Entropy of the hard-core lattice gas on the square-centred square–octagon lattice

The infinite square-centred square–octagon lattice has sites A to E in each cell (x,y). The bonds are A–B, A–C, A–D, A–E(0,−1), B–C, B–D(−1,0), B–E, C–D, C–E, D–E and their translates, where a bare letter means cell 0. Each site holds n = 0 or 1 particles. The Boltzmann weight has a factor (1 − nᵢnⱼ) for each bond. Z sums these weights on a box of N sites with free boundaries. Bound p = lim (ln Z)/N, the entropy per site.

Bounds are rounded outwards (lower ones down, upper ones up). Gaps and percentages come from the printed numbers.

Label sublattices by x + y mod 2, and give the states 0, 1 independent probabilities (1, 0) on A₀, B₁, C, D₁ and E₀; (1/2, 1/2) on A₁, B₀, D₀ and E₁, which breaks no exclusion. No state has an entropy above p, so p ≥ 0.2772.

Order the sites by y, then x, then letter, and write the weight as a product of one factor W per site, which depends on that site and on a few earlier ones, its shield. Summing over the last site turns its W into a number R(shield), and so on backwards, so each site multiplies Z by between min R and max R. Moving a positive factor from some sites in one W to their translates in another leaves p unchanged, and can make R more even. Each site is numbered 0, and its shield 1, 2, … is the first k of its list, but always includes those before the semicolon, with which it interacts.
A: E(0,−1); D(−1,0), E(1,−1), E(−1,0), E(2,−1), E(3,−1), E(−2,0), E(4,−1), E(−3,0)
B: A, D(−1,0); E(1,−1), E(−1,0), E(2,−1), E(−2,0), E(3,−1), E(−3,0), E(4,−1)
C: B, A; E(1,−1), E(−1,0), E(2,−1), E(−2,0), E(3,−1), E(−3,0), E(4,−1)
D: C, A; B, E(1,−1), E(2,−1), E(−1,0), E(3,−1), E(−2,0), E(4,−1)
E: D, C, B; E(−1,0), E(−2,0), E(1,−1), E(2,−1), E(−3,0), E(3,−1)
States that break an exclusion within the shield cannot occur, and are left out.

With nothing moved, only the sites that interact with site 0 matter.
A: W = (1 − n₀n₁), so R(0) = 2, R(1) = 1.
B: W = (1 − n₀n₁)(1 − n₀n₂), so R(00) = 2, R(01) = R(10) = R(11) = 1.
C: With the exclusion already obeyed on 1–2, W = (1 − n₀n₁)(1 − n₀n₂), so R(00) = 2, R(01) = R(10) = 1.
D: With the exclusion already obeyed on 1–2, W = (1 − n₀n₁)(1 − n₀n₂), so R(00) = 2, R(01) = R(10) = 1.
E: With the exclusion already obeyed on 1–2 and 2–3, W = (1 − n₀n₁)(1 − n₀n₂)(1 − n₀n₃), so R(000) = 2, and otherwise R = 1.
Hence 1 × 1 × 1 × 1 × 1 ≤ e^(5p) ≤ 2 × 2 × 2 × 2 × 2, and 0.000 ≤ p ≤ 0.694.

At k = 1, move factors from 1 of A to 0 of E; 2 of C to 0 of A; 1 of C to 0 of B; 2 of D to 0 of A; 1 of D to 0 of C; 3 of E to 0 of B; 2 of E to 0 of C and 1 of E to 0 of D.
A: W = (1 − n₀n₁) · (7/5)^(−n₀ + n₁) · (4/7)^n₀, so R(0) = 1 + 20/49 = 69/49, R(1) = 7/5.
B: W = (1 − n₀n₁)(1 − n₀n₂) · (5/7)^n₀ · (3/4)^n₀, so R(00) = 1 + 15/28 = 43/28, R(01) = R(10) = R(11) = 1.
C: With the exclusion already obeyed on 1–2, W = (1 − n₀n₁)(1 − n₀n₂) · (7/5)^(n₁ + n₂) · (4/7)^n₀ · (3/4)^n₀, so R(00) = 1 + 3/7 = 10/7, R(01) = R(10) = 7/5.
D: With the exclusion already obeyed on 1–2, W = (1 − n₀n₁)(1 − n₀n₂) · (7/4)^(n₁ + n₂) · (3/4)^n₀, and R = 1 + 3/4 = 7/4 always.
E: With the exclusion already obeyed on 1–2 and 2–3, W = (1 − n₀n₁)(1 − n₀n₂)(1 − n₀n₃) · (5/7)^n₀ · (4/3)^(n₁ + n₂ + n₃), so R(000) = 1 + 5/7 = 12/7, R(001) = R(010) = R(100) = 4/3, R(101) = 16/9.
Hence 7/5 × 1 × 7/5 × 7/4 × 4/3 ≤ e^(5p) ≤ 69/49 × 43/28 × 10/7 × 7/4 × 16/9, and 0.304 ≤ p ≤ 0.453.

Next, arbitrary moved factors are optimized for each side separately, the lower one by a local search. The upper bound is then the Markov entropy decomposition, which replaces the entropy per site by that of a site given its shield. Gaps are relative to Δ ≈ 0.388, the midpoint of the best bounds.
k | shield states | p ≥ | p ≤ | gap/Δ | time
1 | 17 | 0.377 | 0.416 | 10% | 0.05 s
2 | 19 | 0.377 | 0.405 | 7.2% | 0.05 s
3 | 31 | 0.3843 | 0.3892 | 1.3% | 0.07 s
4 | 54 | 0.38806 | 0.38846 | 0.10% | 0.07 s
5 | 108 | 0.38811 | 0.38824 | 0.034% | 0.08 s
6 | 216 | 0.388138 | 0.388170 | 0.0082% | 0.2 s
7 | 432 | 0.3881531 | 0.3881619 | 0.0023% | 0.3 s
8 | 864 | 0.3881583 | 0.3881607 | 0.00062% | 1 s
9 | 1,728 | 0.38815888 | 0.38815953 | 0.00017% | 7 s

The Bethe approximation, 0.4012, lies 3.4% of Δ above the best upper bound. At k = 7, the upper bound is 0.694 with nothing moved, 0.4159 with one-site factors, 0.3882139 with pairs and 0.3881619 with triples, as with all factors.

The local distribution that attains the k = 9 upper bound has, uncertified, ⟨nᵢ⟩ = 0.202, against 0.200 in the product state. With an added weight w^(nᵢ) for each site, the bounds on p are these.
w | product state ≥ | k = 7 ≥ | k = 7 ≤
4/5 | 0.234 | 0.3444611 | 0.3444648
7/8 | 0.251 | 0.3616525 | 0.3616578
10/11 | 0.258 | 0.3691303 | 0.3691364
1 | 0.277 | 0.3881531 | 0.3881619
11/10 | 0.296 | 0.407708 | 0.407721
8/7 | 0.304 | 0.415698 | 0.415713
5/4 | 0.324 | 0.434761 | 0.434781